The spin of five strongly repelling electrons on a seven-site cluster with 12 bonds

The seven sites have one orbital each, and the 12 bonds are 1–2–3–4–5–6, 1–3, 1–4, 1–6, 2–6, 3–5, 4–6 and 5–7. The Hamiltonian is H = −t Σ hᵢⱼ + U Σ nᵢ↑nᵢ↓, where hᵢⱼ = Σσ (c†ᵢσ cⱼσ + h.c.) hops along a bond. Here t = −1, so energies are in units of |t|.

This finite Hubbard model holds five electrons, and E(S) is its lowest energy with total spin S. Which spin does the ground state have at large U, and from which U on can that be proved?

Each U that suffices for the proof is rounded up, as are bounds marked ≤. Ratios come from the printed numbers.

The one-electron levels are −2.314155, −1.702662, −0.777018, 0 (twice), 1.045723 and 3.748111. The fully polarized state fills the lowest five, for an energy of −4.7938 at any U. Let T be the hopping, P project on states with no doubly occupied site, and Q = 1 − P. At U = ∞ only PTP is left.

S | multiplets in P | in Q | lowest of T | lowest of PTP
1/2 | 105 | 385 | −8.8107 | −4.9936
3/2 | 84 | 140 | −7.1080 | −4.8804
5/2 | 21 | 0 | −4.7938 | −4.7938

The doublet wins at U = ∞, and since that state feels no repulsion, its energy E* ≈ −4.9936 is an upper bound at every U. For another spin, let γ be the height of PTP above E*, and κ the depth of T below E*, so that Q(H − E*)Q ≥ U − κ. With B = QTP, the Schur complement shows that this spin lies above E* once U > κ + ‖B(PTP − E*)⁻¹B†‖, and more crudely once U > κ + ‖B‖²/γ. For S = 3/2 the crude value is about 2.1144 + 17.50/0.1132. Keeping all of QHQ gives the exact U at which the spin passes E*. Each value is rounded up and verified (0.03 s in all), and covers every larger U. S = 5/2 has no states in Q, and stays above E*.

S | κ | γ | ‖B‖² | U that suffices: crude | with the resolvent | with all of QHQ
3/2 | 2.1144 | 0.1132 | 17.50 | 157 | 58.6 | 54.4

So the ground state is a doublet for every U ≥ 54.4. The crude test asks for 2.9 times that, and the resolvent for 1.08 times. The doublet's own energy is lower at finite U, and an upper bound found at one U holds for all smaller U. Using it in place of E* extends the proof a step at a time.

from U | E(1/2) ≤ | first other spin to reach it | proved down to U
54.4 | −5.1456 | 3/2 | 22.5
22.5 | −5.3584 | 3/2 | 11.9
11.9 | −5.6657 | 3/2 | 6.47
6.47 | −6.1447 | 3/2 | 3.03
3.03 | −6.9628 | 3/2 | 0.34
0.34 | −8.5200 | none | 0

Together these prove S = 1/2 for all U ≥ 0. Uncertified values of E(S) − E*, for the spins that depend on U, are:

U | S = 1/2 | S = 3/2
2 | −2.425 | −1.397
5 | −1.410 | −0.829
10 | −0.789 | −0.440
20 | −0.409 | −0.183
50 | −0.165 | −0.010
100 | −0.083 | 0.051
200 | −0.041 | 0.082

Other electron numbers N < 7 go the same way. Near ties at U = ∞ are left undecided.

N | E* | other S | κ | γ | ‖B‖² | U with the resolvent | with all of QHQ
2 | −4.0168 (S = 1) | 0 | 0.6115 | 0.3496 | 15.27 | 11.3 | 6.65
3 | −4.9496 (S = 1/2) | 3/2 | −0.1558 | 0.1558 | 0.00 | 0 | 0
4 | −5.4456 (S = 0) | 1 | 1.6624 | 0.1144 | 17.69 | 47.6 | 43.3
4 | the same | 2 | −0.6518 | 0.6518 | 0.00 | 0 | 0
6 | −3.748 (S = 2 or 3, within 0.01) | – | – | – | – | – | –